Second-order bounds on the dipole moment μ_z of indene

Indene, C₉H₈, has the SMILES C1=Cc2ccccc2C1, whose order numbers its heavy atoms. Its heavy atoms are held planar, with these (x, y, z) in Å and their images under x → −x: C1 (0, 0.15, 2.40), C2 (0, 1.22, 1.58), C3 (0, 0.78, 0.18), C4 (0, 1.49, −1.02), C5 (0, 0.79, −2.23), C6 (0, −0.61, −2.23), C7 (0, −1.33, −1.03), C8 (0, −0.64, 0.17), C9 (0, −1.13, 1.60), H on C9 (0.88, −1.75, 1.82). The other hydrogens lie on the outer bisectors, with C–H = 1.09 Å. π means odd in x. Ĥ is the Coulomb Hamiltonian of 8 of its 10 valence π electrons (54 electrons in all are frozen) in 8 orbitals: π₂² π₃² π₄² π₅² of Hartree–Fock (RHF) in 6-31G, and the lowest 4 of the 5 virtual π combinations closest to the STO-3G space. Its rounded integrals define a finite-basis problem, not the continuum one. Energies are in Eh, with totals counted from E(RHF) = −345.336 Eh. The Fock levels are π₂ −0.490, π₃ −0.398 (33% on C2), π₄ −0.326 (25% each on C5 and C7), π₅ −0.290 (24% on C1), π₆ 0.195 (25% on C1), π₇ 0.238, π₈ 0.321 (32% on C2) and π₉ 0.475 (22% on C3). Percentages are uncertified weights of orbitals on atoms and, below, of vectors in excitations i → a of the RHF determinant (only the largest are listed).

ψ is the lowest of 1764 ¹A′ states (in Cs), and A is the dipole moment μ_z, Σqz over all charges q, about the centre of nuclear charge (in D). Operators are projected on these states. Enclose ⟨A⟩ in ψ with a width quadratic in the error of the trial states φ: configuration interaction truncated by excitation rank. A sharp floor under the second level may be used. Bounds are rounded outwards. Widths are taken from the printed bounds; other table entries, intermediate steps and diagnostics use unrounded values.

As exceptions, shares of the width and ratios quoted in the text come from the printed numbers. The bound s on the sine of φ's angle to ψ is rounded up.

The one-electron matrix of A has the rounded eigenvalues −11.5, −7.9, −2.3, −1.2, 4.3, 4.6, 10.4, 10.5, and the frozen electrons add −6.2. Filling the unrounded ones from either end with 4 pairs gives A₋ = −53 ≤ A ≤ A₊ = 54. The second ¹A′ level (34% π₄ → π₆), rounded down, is β = 0.143. A verified Cholesky factorization of Ĥ − β plus a rank-one term proves that only ψ lies below it (this step needs the whole matrix, and is not timed below). Let E and a be the means in φ, r = (Ĥ − E)φ, σ = ‖r‖ and f = (A − a)φ. By Temple and Eckart, the sine of φ's angle to ψ is at most s = σ/√(σ² + (β − E)²).

For x ⊥ φ, subtracting [Ĥ, |x⟩⟨φ| − |φ⟩⟨x|] from A leaves ⟨A⟩ unchanged since ψ is an eigenstate (the hypervirial theorem). In φ, the mean becomes a′ = a − 2⟨r, x⟩ and the spread ρ = ‖f − Kx‖, where K is Ĥ − E projected off φ. Splitting ψ along and across φ then puts ⟨A⟩ between a′ ∓ 2sρ + s²(A∓ − a′ ∓ 2σ‖x‖), and solving Kx ≈ f removes the term linear in s.

CISDTQ5 has E = −0.0874 and σ = 0.01797, so s = 0.01797/√(0.01797² + 0.2304²) ≈ 0.0778. It has a = 0.464, ‖f‖ = 6.680 and ⟨r, f⟩ = −4.81×10⁻⁵. On f, K has mean 0.39769 and root mean square 0.40603, so the best multiple is x = (0.39769/0.40603²) f = 2.41 f, with ρ = 6.680×√(1 − (0.39769/0.40603)²) ≈ 1.35. With x minimizing ρ among m vectors f, Kf, …:
m | ms | ρ | ‖x‖ | a′ | 2sρ | lower | upper
0 | – | 6.68 | 0 | 0.464 | 1.04 | −0.9 | 1.9
1 | 8 | 1.35 | 16.1 | 0.464 | 0.210 | −0.1 | 1.1
2 | 16 | 0.683 | 16.9 | 0.464 | 0.106 | 0.03 | 0.90
4 | 23 | 0.229 | 17.3 | 0.464 | 0.0356 | 0.10 | 0.83
8 | 33 | 0.0207 | 17.4 | 0.464 | 0.00322 | 0.13 | 0.80
16 | 48 | 0.000410 | 17.4 | 0.464 | 6.38×10⁻⁵ | 0.13 | 0.80

At m = 4 the bounds are 0.464 − 0.0356 − 0.00605×(53.5 + 0.62) and 0.464 + 0.0356 + 0.00605×(53.5 + 0.62). The two terms in ρ are then 9.8% of the width, against 74% at m = 0. The last x is 54% π₅ → π₆, 20% π₄ → π₇ and 7.3% π₅ → π₇, and its largest contributions to a′ − a are −9.2×10⁻⁵ (π₃² π₄² π₅² → π₆² π₇² π₈ π₉), 8.3×10⁻⁵ (π₃² π₄² π₅² → π₆ π₇² π₈² π₉) and −7.3×10⁻⁵ (π₃² π₄² π₅² → π₆² π₇² π₈²).

Diagonalization gives 0.4636, from which these errors are counted. Each row uses the first m within 15% of its best width, and the last column divides its width by 0.101, the distance from RHF's 0.565 to the uncertified true 0.464 (A₋ or A₊ marks a bound no better than that):
φ | dimension | σ | s | error of a | of the last a′ | width at m = 0 | m used | lower | upper | relative width
RHF | 1 | 0.256 | 0.874 | 0.10 | −0.041 | 110 | 0 | A₋ | A₊ | 1100
CISD | 153 | 0.0972 | 0.399 | 0.031 | −0.00034 | 29 | 2 | −10 | 11 | 210
CISDT | 569 | 0.0916 | 0.378 | 0.015 | 0.00088 | 27 | 2 | −9 | 10 | 190
CISDTQ | 1195 | 0.0208 | 0.0901 | 0.0012 | −6.7×10⁻⁶ | 3.4 | 4 | −0.02 | 0.95 | 9.6
CISDTQ5 | 1611 | 0.0180 | 0.0778 | 0.00038 | 1.2×10⁻⁵ | 2.8 | 4 | 0.10 | 0.83 | 7.2
CISDTQ56 | 1747 | 0.00175 | 0.00758 | 7.6×10⁻⁶ | −4.2×10⁻⁷ | 0.22 | 8 | 0.4603 | 0.4669 | 0.065

For RHF the commutator gains less than 15%. From CISD to CISDTQ56, s falls 53-fold, the plain width 130-fold and the corrected one 3200-fold. The RHF value, 0.56542, is first excluded by CISDTQ56, and that proves that correlation in this space lowers ⟨A⟩ by 0.0985 to 0.1052 D. ⟨A⟩ is positive, as CISDTQ5 is the first to prove. Of the uncertified shift, −0.101, changes of occupation (chiefly π₃ −0.057, π₄ −0.076, π₅ −0.090, π₆ +0.090 and π₇ +0.077) supply −0.003. The other −0.098 is off-diagonal, A_pq times the density matrix, with its largest terms from π₆–π₈ (2×6.97×0.00354 ≈ 0.049), π₂–π₄ (2×3.19×(−0.00668) ≈ −0.043) and π₅–π₆ (2×4.10×(−0.00436) ≈ −0.036).